A lower bound from overlapping impurity models for a 14-site piece of the square lattice in the attractive Hubbard model

The sites, with one orbital each, lie on a square grid:

 1   2   3
     4   5   6   7
     8   9  10  11  12
                13  14

The 18 nearest-neighbour bonds are 1–2–3, 4–5–6–7, 8–9–10–11–12, 13–14, 2–4, 3–5, 4–8, 5–9, 6–10, 7–11, 11–13 and 12–14. The Hamiltonian is H = −Σ tᵢⱼhᵢⱼ + U Σ nᵢ↑nᵢ↓, where hᵢⱼ = Σσ (c†ᵢσ cⱼσ + h.c.) hops along a bond. The hopping tᵢⱼ is 0.5 on 5–9, and 1 on the other bonds, with U = −2.

We bound E₀, the lowest energy of this finite lattice model with 13 electrons, by writing H as small impurity models plus free electrons.

Bounds are rounded outwards (lower ones down, upper ones up). Gaps and their percentages come from the printed numbers.

The one-electron levels are ±2.736, ±2.280, ±1.580, ±1.192, ±0.712, ±0.378 and 0 (twice), so 13 free electrons leave an open shell, with one in the two orbitals at 0. The best determinant found gives −24.036 and a matrix-product state of bond dimension 320 gives E₀ ≤ −24.884. The difference, 0.848, serves as the correlation energy.

Let P be the spin-summed density matrix of free electrons at a temperature τ. For τ = 0.3, the best of seven tried for single sites, the chemical potential is −0.14 and the occupations, each rounded from its full value, are over 1.99 (×2), 1.98, 1.94, 1.74, 1.37, 0.76 (×2), 0.30, 0.11, 0.02, 0.01 and under 0.01 (×2). In P, site i is tied to just one other orbital, its bath fᵢ ∝ Σ Pᵢⱼcⱼ over j ≠ i. Since −2n↑n↓ = −(n − 1)² − (n − 1), we take from H, for each site, the two-orbital piece −(nᵢ − 1)² − vΣσ(c†ᵢσfᵢσ + h.c.) + a(nᵢ − 1) + b(Σσ f†ᵢσfᵢσ − 1), with fᵢ normalized. What remains has no interaction, and the lowest energies of all the parts add up to a lower bound, although the fᵢ overlap. A piece's lowest energy is taken over all electron numbers. Below, fᵢ is row i of 100P, rounded and without its smallest entries, for the first of the equivalent sites; v, a and b are tuned; and the slack is the piece's mean in the symmetry-averaged trial state less its bound.

sites | fᵢ ∝ | v | a | b | energy ≥ | slack
1 | 71c₂ − 26c₅ + 11c₁₀ − 8c₈ + 5c₃ − 3c₆ + 3c₇ + 3c₁₁ − 3c₁₂ − 3c₁₃ − 3c₁₄ | 0.3 | −0.09 | −0.11 | −1.2822 | 0.101
2 | 71c₁ + 46c₃ + 38c₄ − 12c₆ − 10c₉ + 8c₁₁ − 5c₁₄ + 3c₅ | 0.52 | 0.11 | 0.13 | −1.6544 | 0.065
3 | 54c₅ + 46c₂ − 25c₈ − 12c₇ + 5c₁ + 5c₄ + 5c₆ − 3c₉ − 3c₁₀ + 3c₁₂ + 3c₁₃ | 0.28 | −0.12 | −0.13 | −1.2511 | 0.152
4 | 61c₈ + 38c₂ + 38c₅ − 22c₁₀ + 5c₃ + 5c₇ + 5c₉ + 3c₁₂ + 3c₁₃ | 0.27 | −0.01 | −0.02 | −1.2363 | 0.107
5 | 54c₃ + 52c₆ + 38c₄ − 26c₁ − 18c₁₁ + 11c₁₄ + 9c₉ + 3c₂ | 0.4 | 0.15 | 0.17 | −1.4441 | 0.092
6 | 53c₇ + 52c₅ + 37c₁₀ − 18c₈ − 12c₂ − 11c₁₂ − 11c₁₃ + 5c₃ + 5c₁₁ − 5c₁₄ − 3c₁ | 0.38 | −0.19 | −0.21 | −1.4105 | 0.164
7 | 53c₆ + 48c₁₁ − 25c₉ − 19c₁₄ − 12c₃ + 6c₁₀ + 5c₄ − 4c₈ + 3c₁ | 0.23 | −0.06 | −0.06 | −1.1795 | 0.118
8 | 61c₄ + 59c₉ − 25c₃ − 18c₆ − 8c₁ − 4c₇ + 3c₁₀ | 0.4 | −0.05 | −0.06 | −1.4436 | 0.067
9 | 61c₁₀ + 59c₈ − 25c₇ − 10c₂ + 9c₅ + 5c₄ − 4c₁₂ − 4c₁₃ − 3c₃ | 0.39 | −0.03 | −0.05 | −1.4273 | 0.070
10 | 61c₉ + 39c₁₁ + 37c₆ − 22c₄ − 13c₁₄ + 11c₁ + 6c₇ − 3c₃ + 3c₈ | 0.32 | −0.06 | −0.05 | −1.3125 | 0.091
11 | 48c₇ + 40c₁₂ + 40c₁₃ + 39c₁₀ − 18c₅ + 8c₂ + 7c₁₄ + 5c₆ + 3c₁ | 0.35 | −0.16 | −0.19 | −1.3622 | 0.182
12, 13 | 56c₁₄ + 40c₁₁ − 11c₆ + 11c₁₃ − 4c₉ − 3c₁ + 3c₃ + 3c₄ | 0.27 | −0.1 | −0.13 | −1.2391 | 0.128
14 | 56c₁₂ + 56c₁₃ − 19c₇ − 13c₁₀ + 11c₅ + 7c₁₁ − 5c₂ − 5c₆ − 3c₁ | 0.32 | −0.09 | −0.12 | −1.3145 | 0.152

The 14 pieces add up to at least −18.7964. H's one-body matrix less theirs has eigenvalues e = −1.763, −1.240, −0.509, −0.194, 0.007, 0.019, 0.022, 0.024, 0.025, 0.027, 0.555, 0.992, 1.612 and 2.183, and the remainder is Σ e(n − 1) over those orbitals, plus (U/2)(13 − 14) = 1. With 13 electrons Σ e(n − 1) is at least −9.098, so E₀ ≥ 1 − 9.098 − 18.7964 = −26.8944. The 14 pieces' slacks add up to 1.617, which is 80% of the 2.0104 between this and the upper bound.

With P unrounded, τ sets how far the baths reach. A piece can also be a bond with its baths (orthogonalized to it and each other), any one-body terms and tuned shares of U. Each bound is found and verified in about 0.3 s for sites and 1.7 s for bonds, and gaps are shares of the correlation energy.

τ | neighbours' share of Σ Pᵢⱼ², i ≠ j | E₀ ≥ from 14 sites | gap | E₀ ≥ from 18 bonds | gap
0.1 | 82% | −27.096 | 261% | −26.167 | 151%
0.2 | 86% | −26.953 | 244% | −26.079 | 141%
0.3 | 90% | −26.864 | 233% | −26.014 | 133%
0.5 | 94% | −26.874 | 235% | −25.932 | 124%
0.7 | 97% | −27.013 | 251% | −25.918 | 122%
1 | 99% | −27.231 | 277% | −25.974 | 129%
2 | 99.8% | −27.502 | 309% | −26.097 | 143%

Without baths, the bounds and gaps are −30.756 (692%) for sites, −29.199 (509%) for bonds and −27.936 (360%) for triples. At best, −25.918 ≤ E₀ ≤ −24.884. At other U, the best of those temperatures give:

U | best determinant | E₀ ≤ | τ | E₀ ≥ from sites | gap | τ | E₀ ≥ from bonds | gap
−0.5 | −19.297 | −19.355 | 0.1 | −19.730 | 647% | 0.1 | −19.574 | 378%
−1 | −20.847 | −21.078 | 0.1 | −21.968 | 385% | 0.1 | −21.583 | 219%
−4 | −32.303 | −33.784 | 1 | −37.232 | 233% | 1 | −35.575 | 121%
−8 | −53.185 | −54.753 | 2 | −59.559 | 307% | 2 | −57.882 | 200%